The best order of 9 unequal ions on a ring

9 classical particles move on a circle of radius 1: 2 of kind A (charge q = 1), 3 of kind B (charge q = 2), 2 of kind C (charge q = 3), 1 of kind D (charge q = 6) and 1 of kind E (charge q = 9). A pair at chord distance r adds qq′/r. Find the order in the ground state, and enclose its energy E₀.

Bounds, including the cost of other orders, are rounded outwards (lower ones down, upper ones up), and the closest rival's energy down and its slack up. Percentages come from the printed bounds.

Clusters first. Each pair is best off diametrically opposite, which gives AA 1 × 0.5, AB 6 × 1, AC 4 × 1.5, AD 2 × 3, AE 2 × 4.5, BB 3 × 2, BC 6 × 3, BD 3 × 6, BE 3 × 9, CC 1 × 4.5, CD 2 × 9, CE 2 × 13.5, DE 1 × 27. So E₀ ≥ 173. The sum of a triple's three such pair energies has the minimum (certified as below) AAB 2.859 (×3), AAC 3.954 (×2), AAD 7.158 (×1), AAE 10.305 (×1), ABB 4.569 (×6), ABC 6.228 (×12), ABD 11.073 (×6), ABE 15.824 (×6), ACC 8.437 (×2), ACD 14.895 (×4), ACE 21.231 (×4), ADE 37.140 (×2), BBB 6.928 (×1), BBC 9.206 (×6), BBD 15.816 (×3), BBE 22.265 (×3), BCC 12.079 (×3), BCD 20.409 (×6), BCE 28.524 (×6), BDE 46.755 (×3), CCD 25.733 (×1), CCE 35.587 (×1), CDE 56.052 (×2). Each pair lies in 7 triples, and dividing the total by 7 gives E₀ ≥ 193.29. The 126 clusters of 4, divided by 21, give 209.54. The 126 clusters of 5, divided by 35, give 223.52.

In a fixed cyclic order a pair's angle θ stays between 0 and 2π, and with r = 2 sin(θ/2) its energy has a second derivative of at least (1/8)qq′. Under shifts δ with Σqδ = 0, the pairs' Taylor terms ½ × (1/8)qq′(δ − δ′)² add up to (29/16)Σqδ², as Σq = 29. So trial angles with net torques G (per radian) bound their whole order by E ≥ E_trial − Σ (4/29)G²/q. Take ABCBDBCAE at 0, 26.4, 62.2, 98.5, 145.9, 193.6, 230.3, 261.7, 311.3 degrees. For each later particle, a row gives the distance, the pair energy and the torque on that particle, each calculated from the angles.
A₁ | 0.457, 4.37923, 9.3355 | 1.033, 2.90398, 2.407 | 1.515, 1.32002, 0.5687 | 1.912, 3.13791, 0.4812 | 1.986, 1.00708, −0.06 | 1.81, 1.6571, −0.389 | 1.513, 0.661, −0.2858 | 0.825, 10.91413, −12.058
B₂ | 0.615, 9.76065, 15.1098 | 1.177, 3.39852, 2.3345 | 1.728, 6.94577, 2.0253 | 1.988, 2.01254, 0.1129 | 1.957, 3.06645, −0.3245 | 1.772, 1.12892, −0.2957 | 1.219, 14.76733, −9.6052
C₃ | 0.623, 9.63064, 14.6891 | 1.334, 13.48956, 7.5304 | 1.823, 3.29163, 0.7431 | 1.989, 4.52437, 0.2358 | 1.971, 1.52198, −0.1308 | 1.647, 16.39082, −5.6431
B₄ | 0.804, 14.92731, 17.0027 | 1.476, 2.71052, 1.2397 | 1.826, 3.28647, 0.7351 | 1.979, 1.01084, 0.0746 | 1.919, 9.3817, −1.3806
D₅ | 0.809, 14.83886, 16.7824 | 1.343, 13.39843, 7.3882 | 1.694, 3.5414, 1.1108 | 1.984, 27.22064, 1.7435
B₆ | 0.63, 9.52923, 14.3648 | 1.12, 1.78598, 1.3214 | 1.712, 10.51628, 3.1782
C₇ | 0.541, 5.54323, 9.8603 | 1.299, 20.78688, 12.1692
A₈ | 0.839, 10.72828, 11.6091
particle | G | slack
A₁ | 0.0004 | 2.2×10⁻⁸
B₂ | −0.0216 | 3.2×10⁻⁵
C₃ | 0.0923 | 0.00039
B₄ | −0.0792 | 0.00043
D₅ | 0.0147 | 5.0×10⁻⁶
B₆ | −0.0463 | 0.00015
C₇ | −0.0191 | 1.7×10⁻⁵
A₈ | 0.0457 | 0.00029
E₉ | 0.0131 | 2.6×10⁻⁶
The rows' pair energies sum to 25.98045 + 41.08018 + 48.849 + 31.31684 + 58.99933 + 21.83149 + 26.33011 + 10.72828. The minimum for ABCBDBCAE is therefore in [265.1143, 265.1157].

trial for ABCBDBCAE | lower | upper | gap/E₀
equal spacing | 208 | 270 | 23%
equilibrium rounded to 5° | 260.9 | 265.4 | 1.7%
equilibrium rounded to 1° | 264.87 | 265.13 | 0.098%
equilibrium rounded to 0.1° | 265.1143 | 265.1157 | 0.00053%
Measured from the final upper bound, the cluster bounds leave 35%, 27%, 21% and 16%.

The closest rival, ABBDBCCAE, taken at 0, 26.4, 58, 105.3, 152.8, 189.1, 230.3, 261.7, 311.2, has the torques −0.019, 0.019, −0.067, 0.04, −0.12, 0.114, −0.036, −0.002, 0.07, so it can't go below its energy less its slack, 265.1348 − 0.0022 = 265.1326. Certifying all 840 orders (up to rotation and reflection) at their equilibria, in interval arithmetic, took 2.4 s. The table has the lowest 14 and the highest two.
rank | order | spacings, each to the nearest degree | E, at least
1 | ABCBDBCAE | 26, 36, 36, 47, 48, 37, 31, 50, 49 | 265.11561
2 | ABBDBCCAE | 26, 32, 47, 47, 36, 41, 31, 50, 49 | 265.1347
3 | ACBBDBCAE | 31, 36, 31, 47, 48, 37, 31, 50, 49 | 265.1513
4 | ABCADBCBE | 26, 36, 30, 40, 48, 37, 37, 57, 49 | 265.1689
5 | ABCBDACBE | 26, 36, 36, 47, 40, 31, 37, 57, 49 | 265.1752
6 | ACBBEACBD | 30, 36, 32, 57, 50, 31, 37, 48, 40 | 265.1849
7 | ABCCBDBAE | 26, 36, 41, 36, 47, 48, 27, 49, 49 | 265.1921
8 | ABBDACCBE | 26, 32, 47, 40, 30, 41, 37, 57, 49 | 265.1939
9 | ACADBCBBE | 31, 31, 41, 47, 36, 36, 32, 57, 50 | 265.1975
10 | ACCADBBBE | 31, 41, 30, 40, 47, 31, 32, 57, 50 | 265.1993
11 | ABCBDCBAE | 26, 36, 36, 47, 53, 36, 27, 49, 49 | 265.2066
12 | ACBBDACBE | 31, 36, 31, 47, 40, 31, 37, 57, 49 | 265.2120
13 | ABDBCBCAE | 27, 48, 47, 36, 35, 36, 31, 49, 49 | 265.2132
14 | ABCCADBBE | 26, 36, 41, 30, 40, 48, 33, 57, 49 | 265.2136
839 | AABBCDECB | 18, 23, 29, 35, 53, 79, 63, 35, 23 | 267.52
840 | AABBCEDCB | 18, 23, 30, 36, 63, 79, 53, 35, 23 | 267.53
The first equilibrium's energy is at most 265.11562. So 265.11561 ≤ E₀ ≤ 265.11562, and the ground state is ABCBDBCAE. Any inequivalent order costs at least 0.019 more, about 0.0072% of E₀.